Certifying the spin gap of a C₁₂H₁₂ hydrocarbon with one hexagon in the Pariser–Parr–Pople model

The molecule is C₁₂H₁₂, with the SMILES C=CC(=C)c1ccc(C=C)cc1. Its 12 carbons, numbered in that order, have one π orbital each, and the 12 bonds are 1–2–3–4, 5–6–7–8–9–10, 11–12, 3–5, 5–12 and 8–11. The Hamiltonian is H = −t Σ hᵢⱼ + U Σ nᵢ↑nᵢ↓ + Σ Vᵢⱼ(nᵢ − 1)(nⱼ − 1), where hᵢⱼ = Σσ (c†ᵢσ cⱼσ + h.c.) hops along a bond. Here t = 2.4 eV and U = 11.13 eV. The geometry is idealized as flat, with bonds of 1.4 Å, regular rings, radial bonds from the rings and 120° angles in the chains; 1–2–3–5, 2–3–5–6 and 11–8–9–10 are trans. The last sum has each pair of atoms once. At r Å apart, Vᵢⱼ is the Mataga–Nishimoto form U/(1 + Ur/14.4) rounded to 0.01 eV, which at the shortest distances gives 5.35 eV at 1.40 Å, 3.87 eV at 2.425 Å and 3.52 eV at 2.80 Å.

For 12 π electrons in this finite lattice model, E(S) is the lowest energy with total spin S. Which spin lies lowest, and by how much?

Bounds are rounded outwards (lower ones down, upper ones up). Gaps and percentages come from the rounded numbers.

The Hückel levels are ±5.433, ±4.435, ±3.070, ±2.400, ±1.837 and ±1.172 eV, so 12 free electrons close a shell below a gap of 2.344 eV. Atom by atom, the frontier orbitals are (0.36, 0.18, −0.28, −0.57, 0.25, 0.20, −0.16, −0.28, 0.18, 0.36, −0.16, 0.20) at −1.172 eV and (0.36, −0.18, −0.28, 0.57, −0.25, 0.20, 0.16, −0.28, −0.18, 0.36, 0.16, 0.20) at 1.172 eV. Atoms 1, 3, 6, 8, 10 and 12 form one sublattice, against six in the other, so Ovchinnikov's rule suggests S = 0. The table has the first four of the seven possible spins.

S | multiplets | free electrons | E(S) ≤ (Lanczos vector)
0 | 226,512 | −36.69 | −22.280
1 | 382,239 | −34.35 | −20.698
2 | 196,625 | −30.68 | −18.504
3 | 44,044 | −25.88 | −15.501

The trial states suggest Δ = E(1) − E(0) ≈ 1.582 eV, but a positive lower bound on Δ needs a lower bound on E(1) above −22.280 eV. We minimize ⟨H⟩ over moments for which ⟨A†B⟩ is a positive semidefinite matrix, and verify the dual solution in interval arithmetic. The sector enters as ⟨A†Z⟩ = 0 for Z = Σnᵢ − 12 and the total Sᶻ − S and S⁺, which annihilate a multiplet's top state. Moments are averaged over particle–hole conjugation. Rung 0 draws A and B from 1, cᵢσ, nᵢ, nᵢ↑nᵢ↓, cᵢ↑cᵢ↓ and the spins Sᵢ, and each later rung adds a family, all together with adjoints, spin-rotated images and i ↔ j.

rung | added | moments | seconds | E(0) ≥ | E(1) ≥ | Δ ≥ | Δ ≤
0 | – | 312 and 552 | 0.4 | −36.694 | −34.351 | −12.071 | 15.996
1 | nᵢ↓cᵢ↑ on the 12 atoms | 408 and 750 | 0.6 | −25.752 | −24.623 | −2.343 | 5.054
2 | c†ᵢσ cⱼσ′ and cᵢσ cⱼσ′ on the 12 bonds | 879 and 1869 | 5.8 | −23.824 | −22.489 | −0.209 | 3.126
3 | Sᶻᵢcⱼ↑ + S⁻ᵢcⱼ↓ on the 12 bonds | 1221 and 2553 | 12 | −23.064 | −21.812 | 0.468 | 2.366
4 | nᵢcⱼ↑ on the 12 bonds | 1767 and 3660 | 35 | −22.906 | −21.616 | 0.664 | 2.208

Rung 3 is the first to prove Δ > 0, and the last bracket is 98% as wide as the expected gap. For the other spins, rung 2 without the condition on S⁺ gives E(S) ≥ −20.138 eV for all S ≥ 2. So the ground state is a singlet, as the sublattice count suggested, and these bounds put every other spin at least 0.664 eV higher. The differences of each rung's two lower bounds, 1.129, 1.335, 1.252 and 1.290 eV from rung 1 on, are only estimates. At rung 2, a rotation-invariant mixture with only ⟨S²⟩ ≥ 2 has 879 moments and gives E(1) ≥ −23.629 eV, a loss of 1.140 eV. Keeping Sᶻ = 1 but dropping the condition on S⁺ gives −22.498 eV, a loss of 0.009 eV.

Some uncertified moments at rung 4, beside the trial states', are:

moment | S = 0, optimum | S = 0, trial | S = 1, optimum | S = 1, trial
⟨Sᶻ₁⟩ | 0.000 | 0.000 | 0.193 | 0.245
⟨Sᶻ₂⟩ | 0.000 | 0.000 | 0.037 | 0.018
⟨Sᶻ₃⟩ | 0.000 | 0.000 | 0.052 | 0.090
⟨Sᶻ₄⟩ | 0.000 | 0.000 | 0.328 | 0.397
⟨Sᶻ₅⟩ | 0.000 | 0.000 | 0.051 | 0.014
⟨Sᶻ₆⟩ | 0.000 | 0.000 | 0.042 | 0.054
⟨Sᶻ₇⟩ | 0.000 | 0.000 | 0.027 | −0.010
⟨Sᶻ₈⟩ | 0.000 | 0.000 | 0.066 | 0.071
⟨h₁₂⟩ | 1.562 | 1.588 | 1.200 | 1.153
⟨h₂₃⟩ | 0.762 | 0.717 | 1.034 | 1.084
⟨h₃₄⟩ | 1.414 | 1.487 | 0.882 | 0.694
⟨h₃₅⟩ | 0.745 | 0.646 | 0.902 | 0.890
⟨h₅₆⟩ | 1.110 | 1.145 | 0.996 | 1.001
⟨h₅,₁₂⟩ | 1.107 | 1.140 | 0.997 | 1.001
⟨h₆₇⟩ | 1.259 | 1.246 | 1.292 | 1.300
⟨h₇₈⟩ | 1.107 | 1.139 | 0.998 | 1.039
electrons per orbital at −1.837 | 1.824 | 1.830 | 1.675 | 1.667
electrons per orbital at −1.172 | 1.725 | 1.779 | 1.234 | 1.211
electrons per orbital at 1.172 | 0.275 | 0.221 | 0.766 | 0.789
electrons per orbital at 1.837 | 0.176 | 0.170 | 0.325 | 0.333

For the plain Hubbard model on the same graph, in units of t, the first rungs give these lower bounds on Δ.

model | E(0) ≤ | E(1) ≤ | difference | rung 1 | rung 2 | rung 3
Hubbard, U = 1t | −12.533 | −11.709 | 0.824 | 0.569 | 0.602 | 0.712
Hubbard, U = 2t | −10.257 | −9.569 | 0.688 | 0.077 | 0.172 | 0.434
Hubbard, U = 4t | −7.019 | −6.553 | 0.466 | −0.589 | −0.455 | 0.033